A sum of squares for two coupled anharmonic coordinates

(a) A particle in two dimensions has H = −∇² + V with V = 2x⁴ + 2y⁴ + 4xy² (ħ²/2m = 1). E₀ is its lowest energy. Enclose E₀ between a sum of squares and a Gaussian.
(b) As in (a), with V = 2x⁴ + 4y⁴ + 4xy².
(c) As in (a), with V = 2x⁴ + 9y⁴ + 4xy².

Bounds are rounded outwards (lower ones down, upper ones up). Gaps and percentages come from the rounded numbers as printed.

(a) For any real vector field W, H = ΣAᵢ†Aᵢ + U with Aᵢ = ∂ᵢ + Wᵢ and U = V + div W − |W|². So E₀ ≥ min U.

W = (x/2, y/2) has div W = 1 and |W|² = x²/4 + y²/4, so
  U = 2x⁴ + 2y⁴ + 4xy² − x²/4 − y²/4 + 1
    = 2(x² − y²/4 − 5/16)² + (15/8)(y² + 8x/15 − 5/12)² + (xy + y)² + (7/15)(x + 25/28)² + 3/28
and E₀ ≥ 3/28 > 0.10.

W = (x + 1/3, 2y/3) has div W = 5/3 and |W|² = x² + 4y²/9 + 2x/3 + 1/9, so
  U = 2x⁴ + 2y⁴ + 4xy² − x² − 4y²/9 − 2x/3 + 14/9
    = 2(x² − y²/4 − 1/2)² + (15/8)(y² + 8x/15 − 14/27)² + (xy + y)² + (7/15)(x + 25/63)² + 271/567
and E₀ ≥ 271/567 > 0.47.

W = (5y²/4 + 3x/2, 3y/4) has div W = 9/4 and |W|² = 25y⁴/16 + 15xy²/4 + 9x²/4 + 9y²/16, so
  U = 2x⁴ + 7y⁴/16 + xy²/4 − 9x²/4 − 9y²/16 + 9/4
    = 2(x² − 5/8)² + (7/16)(y² + 2x/7 − 9/14)² + (3/14)(x + 3/8)² + 161/128
and E₀ ≥ 161/128 > 1.25.

Upper bound. Let ψ² be Gaussian with variances (α, β) and mean (x₀, 0), so that its kinetic energy is 1/(4α) + 1/(4β). Here ⟨V⟩ = 2x₀⁴ + 12x₀²α + 6α² + 6β² + 4x₀β. With α = 1/4, β = 1/4 and x₀ = −1/4, E₀ ≤ (1 + 1) + (73/128 + 3/8 − 1/4) = 345/128 < 2.70.

So 1.25 ≤ E₀ ≤ 2.70, a gap of 49% of the zero-point energy (2.98). Numerically (uncertified) E₀ ≈ 2.481. On the same scale the lower bounds 0.10, 0.47 and 1.25 miss it by 80%, 67% and 41%, and the upper by 7.3%.

(b) W = (x, y) has div W = 2 and |W|² = x² + y², so
  U = 2x⁴ + 4y⁴ + 4xy² − x² − y² + 2
    = 2(x² − y²/4 − 1/2)² + (31/8)(y² + 8x/31 − 10/31)² + (xy + y)² + (23/31)(x + 10/23)² + 22/23
and E₀ ≥ 22/23 > 0.95.

W = (x + 1/2, 3y/2) has div W = 5/2 and |W|² = x² + 9y²/4 + x + 1/4, so
  U = 2x⁴ + 4y⁴ + 4xy² − x² − 9y²/4 − x + 9/4
    = 2(x² − y²/6 − 5/12)² + (71/18)(y² + 24x/71 − 115/284)² + (2/3)(xy + y)² + (46/213)(x + 17/92)² + 919/736
and E₀ ≥ 919/736 > 1.24.

W = (4y²/3 + 4x/3, 4y/3) has div W = 8/3 and |W|² = 16y⁴/9 + 32xy²/9 + 16x²/9 + 16y²/9, so
  U = 2x⁴ + 20y⁴/9 + 4xy²/9 − 16x²/9 − 16y²/9 + 8/3
    = 2(x² − 19/36)² + (20/9)(y² + x/10 − 2/5)² + (14/45)(x + 2/7)² + 7841/4536
and E₀ ≥ 7841/4536 > 1.72.

Upper bound. Here ⟨V⟩ = 2x₀⁴ + 12x₀²α + 6α² + 12β² + 4x₀β. With α = 1/4, β = 1/4 and x₀ = −1/4, E₀ ≤ (1 + 1) + (73/128 + 3/4 − 1/4) = 393/128 < 3.08.

So 1.72 ≤ E₀ ≤ 3.08, a gap of 45% of the zero-point energy (3.04). Numerically (uncertified) E₀ ≈ 2.914. On the same scale the lower bounds 0.95, 1.24 and 1.72 miss it by 65%, 55% and 39%, and the upper by 5.5%.

(c) W = (x, y) has div W = 2 and |W|² = x² + y², so
  U = 2x⁴ + 9y⁴ + 4xy² − x² − y² + 2
    = 2(x² − y²/8 − 3/8)² + (287/32)(y² + 48x/287 − 27/287)² + (1/2)(xy + y)² + (143/574)(x + 81/143)² + 223/143
and E₀ ≥ 223/143 > 1.55.

W = (4x/3 + 1/3, 2y) has div W = 10/3 and |W|² = 16x²/9 + 4y² + 8x/9 + 1/9, so
  U = 2x⁴ + 9y⁴ + 4xy² − 16x²/9 − 4y² − 8x/9 + 29/9
    = 2(x² − 5/9)² + 9(y² + 2x/9 − 2/9)² + 175/81
and E₀ ≥ 175/81 > 2.16.

Upper bound. Here ⟨V⟩ = 2x₀⁴ + 12x₀²α + 6α² + 27β² + 4x₀β. With α = 1/4, β = 1/6 and x₀ = −1/8, E₀ ≤ (1 + 3/2) + (865/2048 + 3/4 − 1/12) = 22051/6144 < 3.59.

So 2.16 ≤ E₀ ≤ 3.59, a gap of 41% of the zero-point energy (3.51). Numerically (uncertified) E₀ ≈ 3.486. On the same scale the lower bounds 1.55 and 2.16 miss it by 55% and 38%, and the upper by 3.0%.